Delsarte–Yudin and Cohn–Woo three-point bounds for 8 particles on the sphere S² with the logarithmic repulsion −ln r

N = 8 classical particles lie on the unit sphere in ℝ³, and r is the chord between two. The energy E sums −ln r over all 28 pairs, and E₀ is its minimum.

Bounds are rounded outwards (lower ones down, upper ones up). The percentages that pairs and triples leave or close come from the printed bounds.

With t = x·y = 1 − r²/2, a pair has f(t) = −½ ln(2 − 2t). The zonal polynomials of S² are P₁ = t, P₂ = (3t² − 1)/2, P₃ = (5t³ − 3t)/2, P₄ = (35t⁴ − 30t² + 3)/8, … By the addition theorem, each structure factor S_k = 1 + (1/4) Σ_pairs P_k(t) is a sum of squares. For h = Σ c_k P_k,
E = 32 c₀ − 4 h(1) + Σ_pairs (f − h) + 4 Σ_(k≥1) c_k S_k,
so E₀ ≥ 32 c₀ − 4 h(1) if h ≤ f and c₁, c₂, … ≥ 0.

Where should h touch f? The uniform moments are ⟨t^j⟩ = 0, 1/3, 0, 1/5, … If S₁ to S_m vanished, a particle's 7 partners would have Σ t^j = 8⟨t^j⟩ − 1 = −1, 5/3, −1, 3/5, … up to j = m. Rule m, the Gauss or Radau quadrature for these sums, puts w partners at each root t of a polynomial. As f's derivatives are nonnegative, its Hermite interpolant there is an h ≤ f. Each has c_k ≥ 0, and proves E₀ ≥ 4 Σ w f. The last column is the rule's own 1 + Σ w P_(m+1)(t), which no real configuration can make negative. All entries are calculated from the unrounded t and w.
m | polynomial | t (w) | f(t) | lower bound | S_(m+1)
1 | 7t + 1 | −1/7 (7) | −0.4133 | −11.58 | −2.3
2 | (t + 1)(9t − 1) | −1 (1.6), 1/9 (5.4) | −0.6931, −0.2877 | −10.651 | −1.5
3 | 6t² + 3t − 1 | −0.729 (2.72), 0.229 (4.28) | −0.6203, −0.2167 | −10.4534 | 0.78
At m = 4, the rule has a root outside (−1, 1). Rule 3 has S₅ = 3.5, S₆ = 0.32, S₇ = −0.38, S₈ = 1.2, S₉ = 1.1. Imposing S_k ≥ 0 up to k = 16 gives −10.4475.

For an explicit h of degree 3, round the nodes to −0.7, −0.7, 0.2, 0.2 (doubled where h is tangent). Calculated unrounded and shown to 5 decimals, f's divided differences are
order 0: −0.61189, −0.61189, −0.235, −0.235
order 1: 0.29412, 0.41876, 0.625
order 2: 0.13849, 0.22915
order 3: 0.10073
h = −0.61189 + 0.29412(t + 0.7) + 0.13849(t + 0.7)² + 0.10073(t + 0.7)²(t − 0.2)
= −0.34802 + 0.50916t + 0.25937t² + 0.10073t³
= −0.26156 + 0.5696 P₁ + 0.17292 P₂ + 0.04029 P₃.
Here f − h = (t + 0.7)²(t − 0.2)² f⁽⁴⁾(ξ)/24 ≥ 0, h(1) = 0.52125 and E₀ ≥ −10.455.

Could real particles follow rule 3? Call its shells A, B. The polynomials ℓ_a = Σ ℓ_ak P_k that are 1 on shell a and 0 on the others are 0.2389 − 1.0445 P₁, 0.7611 + 1.0445 P₁. Sums of their products would be uniform averages, so a pair in shell c, at t, would carry 8 Σ ℓ_ak ℓ_bk P_k(t)/n_k − ℓ_a(1)δ_bc − ℓ_b(1)δ_ac triangles with the other sides a and b, where n_k = 1, 3 counts harmonics. The table uses the unrounded t and ℓ.
ab on c | Gram determinant | count
AA on A | −1.367 | −0.052
AB on A | 0.129 | 1.769
BB on A | 0.288 | 2.514
AA on B | 0.129 | 1.122
AB on B | 0.288 | 1.595
BB on B | 0.867 | 1.689
The count is negative for AA on A. About one particle, each of its B partners would see others at azimuthal cosines −0.824 (×1.595), 0.186 (×1.689), so (from the unrounded values) their structure factors on S¹ would start 0, 0, 0.47, 1.05, 3.94, −1.15, first negative at k = 6.

For three distinct particles x, y, z let u = x·y, v = x·z, p = y·z − uv and q = (1 − u²)(1 − v²). The zonal polynomials of the azimuths about x become Q₀ = 1, Q₁ = p, Q₂ = 2p² − q, Q₃ = 4p³ − 3pq, Q₄ = 8p⁴ − 8p²q + q², Q₅ = 16p⁵ − 20p³q + 5pq², … Averaged over triples, M_k[i, j] = 6⟨u^i v^j Q_k⟩ + ⟨u^(i+j) (1 − u²)^k⟩ is positive semidefinite, by the same addition theorem, and the Gram determinant requires q ≥ p². A semidefinite program adds this up to total degree D, and interval arithmetic verifies its bound.
D | moments | nearest shells t (w) with w > 0.06, uncertified | lower bound | seconds
6 | 22 | −0.78 (2), −0.55 (0.8), −0.01 (0.4), 0.25 (3.9) | −10.4452 | 0.1
8 | 40 | −0.74 (2.4), −0.39 (0.2), −0.05 (0.4), 0.24 (3.7), 0.43 (0.2) | −10.43525 | 0.2
10 | 66 | −0.79 (2.1), −0.47 (0.6), −0.05 (0.9), 0.26 (3.4), 0.5 (0.1) | −10.42957 | 1.4
12 | 101 | −0.8 (2), −0.36 (1), 0.16 (2), 0.32 (2) | −10.42801782 | 5.1

The best of 1000 numerical descents has, numerically, the point group D4d and the same distances around every particle. Its pairs lie at t = −0.800 (×8), −0.362 (×4), 0.163 (×8), 0.319 (×8), where f = −0.6406, −0.5012, −0.2577, −0.1546 (at the unrounded t). Its verified energy gives −10.42801782 ≤ E₀ ≤ −10.42801778. Random positions average −5.408, so the correlation energy (the amount that the upper bound saves) is 5.020. Pairs alone leave 0.39% of the correlation energy. Triples close 11.8% of that at D = 6, 62.9% at D = 8, 92.0% at D = 10 and over 99.9% at D = 12, leaving under 10⁻⁵%.

At D = 8 the gain over pairs (uncertified) falls to 95% without M₀, 16% without M₁, 42% without M₂ and 92% without M₃. It stays above 95% without any one of q ≥ p² and M₄. At D = 12, no pair's slack can exceed the gap, so interval bounds on it show that a ground state has every r in [1.164, 1.17], [1.29, 1.298], [1.649, 1.653] or [1.896, 1.899].